Magnetization steps of spins 1/2 on a ring of 12 with third-neighbour bonds

All 12 sites have spin s = 1/2. H = Σ J Sᵢ·Sⱼ over 24 bonds:
J = 3 on 1–2, 1–12, 2–3, 3–4, 4–5, 5–6, 6–7, 7–8, 8–9, 9–10, 10–11, 11–12
J = 1 on 1–4, 1–10, 2–5, 2–11, 3–6, 3–12, 4–7, 5–8, 6–9, 7–10, 8–11, 9–12
Bound the lowest energy E(S) of each total spin. With M the total Sᶻ, which M are provably the ground state's in H − hM?

Bounds on E(S) are rounded outwards (lower ones down, upper ones up). Gaps, steps and percentages come from the printed numbers.

The polarized state has E(6) = 12×0.75 + 12×0.25 = 12. A magnon Σ uᵢS⁻ᵢ lowers this by ε if εuᵢ = Σⱼ J sⱼ(uᵢ − uⱼ). Here Σⱼ J sⱼ is 4 on every site, which leads to ε(ε − 7/2)²(ε − 4)²(ε − 9/2)²(ε − 8)(ε² − 8ε + 37/4)² = 0. The largest ε is 8. Magnons are bosons whose hard cores and SᶻSᶻ repulsion (J > 0) only raise the energy, so E(6 − k) ≥ 12 − 8k, and ε is the saturation field. A mode with this ε has u = 1 on {1,3,5,7,9,11} and −1 on {2,4,6,8,10,12}.

For S = 1, split H − 4M into solvable pieces and their symmetry images, whose minima add up to a lower bound. S(A) sums the spins on the sites A, and a ⊗ b → c gives the sizes of two spins and of their sum. M′ is a piece's own M:
  S(1,3)·S(2,4) − M′ is least at 1 ⊗ 1 → 0: −2 − 1×0 = −2 [12 images]
Bonds in several pieces get their full J: 3×1 = 3 on 1–2 (and bonds equivalent by symmetry). The pieces' fields total 4×1 = 4 on every site. The sum is −12×2 = −24, so at M = S, E(S) ≥ −24 + 4S.

A moment bound minimizes ⟨H⟩ requiring only ⟨O†O⟩ ≥ 0 for spin polynomials O of a given degree (at degree 3, scalars and vectors on connected sites), and that S² acts as S(S+1) in the moments used. From degree 2 it also uses two facts about a sector's lowest state: ⟨[H, Sᵢ·Sⱼ×Sₖ]⟩ = 0, and ⟨[O, [H, O]]⟩ ≥ 0 for O = Σ c Sᵢ·Sⱼ. At S = 1 the sizes are 6 (<0.1 s), 90 (0.1 s) and 570 (1 s) moments. Certified bounds on E(S), with the pieces retuned for each S:
S | multiplets | magnons ≥ | pieces ≥ | degree 1 ≥ | degree 2 ≥ | degree 3 ≥ | trial ≤
5 | 11 | 4.000 | 4.000 | −16.001 | 3.999 | 3.999 | 4.000
4 | 54 | −4.000 | −4.000 | −22.667 | −3.331 | −3.188 | −3.180
3 | 154 | −12.000 | −11.250 | −28.001 | −9.407 | −9.163 | −9.111
2 | 275 | −20.000 | −16.000 | −32.001 | −14.113 | −13.813 | −13.751
1 | 297 | −28.000 | −20.000 | −34.667 | −17.253 | −17.083 | −17.046
0 | 132 | −36.000 | −21.000 | −36.001 | −18.630 | −18.582 | −18.580

Relative to the spectrum's width, about 12 + 18.58 = 30.58, the worst gaps to the trial energies are 57% for magnons (at S = 0), 9.7% for pieces (at S = 1), 65% for degree 1 (at S = 5), 1.2% for degree 2 (at S = 2) and 0.20% for degree 3 (at S = 2).

M = S is lowest wherever its trial energy − hS is below the lower bound − hS′ of every other spin S′. That proves these steps below saturation:
  M = 0 between h = 0 and −17.083 + 18.58 = 1.497
  M = 1 between h = −17.046 + 18.582 = 1.536 and −13.813 + 17.046 = 3.233
  M = 2 between h = −13.751 + 17.083 = 3.332 and −9.163 + 13.751 = 4.588
  M = 3 between h = −9.111 + 13.813 = 4.702 and −3.188 + 9.111 = 5.923
  M = 4 between h = −3.18 + 9.163 = 5.983 and 4 + 3.18 = 7.18
  M = 5 between h = 4 + 3.188 = 7.188 and 12 − 4 = 8
The widest of these, at 1/6 of the full M, spans 21% of the saturation field. The graph is bipartite, so Lieb–Mattis gives S = 0 at h = 0 without any numerics.